The transverse-field Ising model on a 9-site fragment of the face-centred cubic lattice, at Γ = 1

With Pauli matrices on 9 sites, H = C − Γ Σ Xᵢ and C = Σ J ZᵢZⱼ over 13 bonds:
J = 1 on 1–2, 1–3, 2–3, 3–5, 3–7, 3–8, 4–5, 4–7, 5–6, 5–7, 5–8, 7–8, 7–9
Bound the lowest energy E₀.

Bounds are rounded outwards (lower ones down, upper ones up), and the values g(b) are rounded down before they are summed. Errors come from the printed bounds.

C is least, −7, in 6 configurations, such as {1,2,5,7} down, which frustrates 1–2, 3–8, 5–7. So −7 − 9×1 = −16 ≤ E₀ ≤ −9, the energy with every X = 1. Give each site half of its bonds' energy, of size at most ½Σ|J|. Xᵢ anticommutes with that, so E₀ ≥ −2×√(1² + 0.5²) − 3×√(1² + 1²) − √(1² + 1.5²) − 3×√(1² + 2.5²) ≥ −16.360. That ignores frustration. Sharing out only 0.35C, and bounding the rest by C's minimum, E₀ ≥ −0.65×7 − 2×√(1² + 0.175²) − 3×√(1² + 0.35²) − √(1² + 0.525²) − 3×√(1² + 0.875²) ≥ −14.875.

No off-diagonal element is positive, so E₀ ≥ min Hψ/ψ over configurations, for any ψ > 0 (Barta). Take ψ = r^(C/2) with r = 0.727. If flipping site i raises C by 2bᵢ, then Hψ/ψ = Σ g(bᵢ) with g(b) = −b/2 − 0.727ᵇ, which is at least −2.704 at b = 5, −1.885 at 3, −1.529 at 2, −1.227 at 1, −1 at 0, −0.876 at −1, −0.893 at −2, −1.103 at −3, −2.425 at −5. The worst configuration at each value of C:
C | configurations | down spins of the worst | Hψ/ψ
−7 | 6 | {1,2,5,7} | 3g(3) + g(2) + 3g(1) + 2g(0) ≥ −12.865
−5 | 48 | {1,2,5,7,8} | g(5) + g(2) + 4g(1) + 2g(0) + g(−1) ≥ −12.017
−3 | 110 | {5,7} | 2g(3) + g(2) + 3g(1) + g(−1) + 2g(−2) ≥ −11.642
−1 | 124 | {1,2,3,5,7} | g(3) + g(2) + 4g(1) + 2g(−2) + g(−3) ≥ −11.211
1 | 96 | {6,7} | g(5) + 2g(1) + g(0) + 2g(−1) + 2g(−2) + g(−3) ≥ −10.799
3 | 60 | {5} | g(5) + g(1) + g(0) + 2g(−1) + 2g(−2) + 2g(−3) ≥ −10.675
5 | 32 | {1,2,3,5,7,8} | g(2) + 2g(1) + 2g(−1) + 2g(−2) + g(−3) + g(−5) ≥ −11.049
7 | 20 | {1,6} | g(2) + g(1) + g(0) + g(−1) + g(−2) + 3g(−3) + g(−5) ≥ −11.259
9 | 10 | {1} | g(2) + g(0) + 2g(−1) + g(−2) + 2g(−3) + 2g(−5) ≥ −12.23
11 | 4 | {6} | g(1) + g(−1) + 3g(−2) + 2g(−3) + 2g(−5) ≥ −11.838
13 | 2 | {} | 2g(−1) + 3g(−2) + g(−3) + 3g(−5) ≥ −12.809
So Barta's bound is E₀ ≥ −12.865.

The eigenvector certifies −11.22812 ≤ E₀ ≤ −11.22811. It has mean X ≈ 0.79, and weight ≈ 0.24 on the 6 minima of C. Optimized Barta and Rayleigh bounds, with sizes counted after symmetry, and errors from that upper end relative to the 2.22811 that it gains below −9:
  log ψ ∝ C (1 parameter): −12.859 (73%) and −11.092 (6.1%)
  a weight per bond (8 parameters): −11.985 (34%) and −11.158 (3.1%)
  + ZᵢZⱼ at distance 2 (16 parameters): −11.469 (11%) and −11.2218 (0.28%)
  + all ZᵢZⱼ (19 parameters): −11.436 (9.3%) and −11.2235 (0.21%)
  + any function of each bᵢ (26 parameters): −11.325 (4.3%) and −11.2258 (0.10%)
Minimizing ⟨H⟩ subject only to ⟨O†O⟩ ≥ 0 needs no enumeration. It gives −11.492 (12%; 63 moments) with O spanned by 1 and single Paulis, −11.492 (12%; 125 moments) with bond ZZ too and −11.2360 (0.35%; 578 moments, 0.2 s) with all bond strings.

The two simple lower bounds at other fields, each retuned, with wC shared out among the sites and the rest bounded by C's minimum:
Γ | w | anticommutation ≥ | r | Barta ≥ | E₀ ≤
0.25 | 0.1 | −8.97 | 0.542 | −8.10 | −7.51
3 | 1 | −30.64 | 0.867 | −28.93 | −27.90
10 | 1 | −91.21 | 0.9532 | −90.68 | −90.30